Frustrated array of π junctions at offset charge 1/2 on the ruby lattice: moment bootstrap

On the infinite ruby lattice (the 3.4.6.4 tiling), each site has a phase θ and an integer charge n = −i∂/∂θ. A site has 2 hexagon bonds and 2 triangle bonds. With ν = n − 1/2 and θ_ij = θ_i − θ_j,
H = ½ Σ ν_i² + (2/3) Σ_hexagon cos θ_ij + (2/3) Σ_triangle cos θ_ij.
Bound the ground-state energy per site, e.

Bounds and proved ranges are rounded outwards (lower ends down, upper ends up). Gaps come from the rounded bounds.

A first lower bound is an uncertainty relation. Let C + iS = −(2/3) Σ_hexagon exp i(θ − θ_j) − (2/3) Σ_triangle exp i(θ − θ_j) around a site, so that C² + S² ≤ 64/9. For A = ν − i(0.4)S, A†A ≥ 0 reads ν² ≥ 0.4C − 0.16S². A site's energy is at least ½ν² − ½C ≥ 0.08C² − 0.3C − 128/225, so e ≥ −0.851. Using instead ν² ≥ 1/4 and C ≤ 8/3 gives −29/24.

Trial states give the upper bounds −0.296 from a mean-field product with ⟨n⟩ = 0.50 and |⟨exp iθ⟩| = 0.76 to 0.82; −0.318 from a product of clusters of 4 sites.

The bootstrap works with the moments of a large periodic lattice's ground state, which stays a ground state when averaged over the space group, complex conjugation, the global phase and (θ, ν) → (−θ, −ν). Let 1 be a neighbour of site 0 across a hexagon bond and 2 be a neighbour across a triangle bond, with a prime for another such neighbour, and average over the choices. Products are Weyl-ordered. Then
e = ½⟨ν²⟩ + (2/3)⟨cos(θ₀ − θ₁)⟩ + (2/3)⟨cos(θ₀ − θ₂)⟩.
Minimizing this under constraints that the ground state obeys gives a lower bound. For any operators O, the matrix ⟨O†O′⟩ is positive (positivity), and ⟨[H, O]⟩ = 0 (stationarity). As no O can lower the energy, the matrix G(O, O′) = ½⟨O†[H, O′] + O′†[H, O]⟩ is positive too (stability). For example,
⟨[H, ν₀ exp i(θ₀ − θ₁)]⟩ = 1/3 + (1/3)⟨cos(θ₁ − θ₁′)⟩ + (2/3)⟨cos(θ₁ − θ₂)⟩ − ⟨ν₀ν₁ cos(θ₀ − θ₁)⟩ + ⟨ν₀² cos(θ₀ − θ₁)⟩ − (1/3)⟨cos(2θ₀ − 2θ₁)⟩ − (1/3)⟨cos(2θ₀ − θ₁ − θ₁′)⟩ − (2/3)⟨cos(2θ₀ − θ₁ − θ₂)⟩ = 0
⟨[H, ν₀ exp i(θ₀ − θ₂)]⟩ = 1/3 + (2/3)⟨cos(θ₁ − θ₂)⟩ + (1/3)⟨cos(θ₂ − θ₂′)⟩ − ⟨ν₀ν₂ cos(θ₀ − θ₂)⟩ + ⟨ν₀² cos(θ₀ − θ₂)⟩ − (1/3)⟨cos(2θ₀ − 2θ₂)⟩ − (2/3)⟨cos(2θ₀ − θ₁ − θ₂)⟩ − (1/3)⟨cos(2θ₀ − θ₂ − θ₂′)⟩ = 0
G(ν, ν) = −(2/3)⟨cos(θ₀ − θ₁)⟩ − (2/3)⟨cos(θ₀ − θ₂)⟩
G(exp(iθ), exp(iθ)) = 1/2
G(ν exp(iθ), ν exp(iθ)) = 1/8 + (3/2)⟨ν²⟩ − (2/3)⟨cos(θ₀ − θ₁)⟩ − (2/3)⟨cos(θ₀ − θ₂)⟩
G(exp(iθ), ν exp(iθ)) = 1/4 + ⟨ν²⟩

The first rung is positivity for the operators 1, ν₀, and ν_j and exp ±iθ_0j for the 4 neighbours j of site 0. Later rungs add stationarity and stability, which grow with the moments in use, and these groups of operators (not counting any that the first rung has):
phases (25 operators): exp iθ within three steps
far (30 operators): ν and exp iθ_ij on bonds with an end within one step
two-step (28 operators): exp iθ_ik for two-step paths ijk that contain site 0
doubles (44 operators): exp 2iθ_ij on bonds at site 0, and exp ±i(θ_ji + θ_jk) for paths ijk that contain site 0
kicks (26 operators): exp iθ_i times 1, ν_i, ν_j or exp iθ_ij on the same bonds
currents (16 operators): ν_i exp ±iθ_ij there
integers: ⟨O†N(N − 1)O′⟩ is positive for phase factors O, as N = n₀ or n₀ + n_j is a whole number
Each dual certificate is checked in interval arithmetic. Its residual is controlled by a priori bounds from ⟨ν²⟩ ≤ 3.0, which holds because e is at most the energy of n = 0.

Each row keeps the earlier constraints. Where there was a choice, the first column shows the gap that each candidate would leave, and the best was taken. Gaps to −0.318 are relative to the best trial state's gain over the state n = 0, which is 1/8 + 0.318 = 0.443.
gap if added | added | moments | largest matrix | e ≥ | gap | seconds (other candidates excluded)
– | first rung | 17 | 14 | −0.550 | 52% | 0.01
phases 52%, far 49%, two-step 42%, doubles 36%, kicks 36%, currents 36%, integers 52%, stationarity 52%, stability 52% | kicks | 60 | 26 | −0.477 | 36% | 0.03
phases 32%, far 33%, two-step 34%, doubles 34%, currents 36%, integers 36%, stationarity 36%, stability 35% | phases | 132 | 46 | −0.459 | 32% | 0.05
far 31%, two-step 31%, doubles 31%, currents 32%, integers 32%, stationarity 32%, stability 32% | doubles | 307 | 58 | −0.455 | 31% | 0.2
far 30%, two-step 30%, currents 28%, integers 31%, stationarity 30%, stability 30% | currents | 325 | 74 | −0.442 | 28% | 0.2
far 27%, two-step 26%, integers 28%, stationarity 28%, stability 27% | two-step | 496 | 102 | −0.435 | 26% | 0.4
far 26%, integers 26%, stationarity 26%, stability 26% | far | 709 | 130 | −0.432 | 26% | 0.8
integers 26%, stationarity 26%, stability 25% | stability | 1445 | 130 | −0.430 | 25% | 4
integers 25%, stationarity 25% | stationarity | 1445 | 130 | −0.427 | 25% | 4
– | integers | 1590 | 130 | −0.427 | 25% | 7
The last rung has 153 stationarity equations. Its gap is 26% without currents, 26% without doubles, 26% without far and still 25% without any one of stability, stationarity, two-step, integers, kicks or phases.

Some optimal moments of the first and last rungs follow. They are uncertified, and quantities at an optimum use their unrounded values. Extremizing a moment on the last rung, with the energy held below the best trial state's, proves a range for it. A dash marks a first-rung moment that isn't in e, or a range that wasn't calculated.
moment | first rung | last rung | proved range
⟨ν²⟩ | 0.34 | 0.49 | 0.35 to 0.65
⟨cos(θ₀ − θ₁)⟩ | −0.68 | −0.67 | −0.71 to −0.42
⟨cos(θ₀ − θ₂)⟩ | −0.40 | −0.34 | −0.36 to −0.16
⟨ν₀ν₁⟩ | – | −0.135 | –
⟨cos(2θ₀ − 2θ₁)⟩ | – | 0.209 | –
At the last optimum, G(exp(iθ), ν exp(iθ))² ≤ G(exp(iθ), exp(iθ)) G(ν exp(iθ), ν exp(iθ)) reads 0.743² ≤ 0.500 × 1.54. In all, −0.427 ≤ e ≤ −0.318. Fitted to the last rung's moments, the operator A ≈ ν₀ + 0.56i Σ_hexagon sin θ_0j + 0.38i Σ_triangle sin θ_0j + 0.088i Σ_hexagon sin 2θ_0j + 0.032i Σ_triangle sin 2θ_0j has ⟨A†A⟩ = 0.021 before rounding, against 0.49 for its first term alone, so its square is a nearly tight constraint.

With kicks, phases, doubles, currents and two-step added, at other Josephson couplings:
factor | e ≥ | trial state's e | ⟨ν²⟩
1/4 | −0.032 | 0.049 | −0.01 to 0.42
1/2 | −0.135 | −0.054 | 0.01 to 0.63
2 | −1.16 | −0.93 | 0.27 to 1.65
4 | −2.78 | −2.35 | 0.41 to 2.70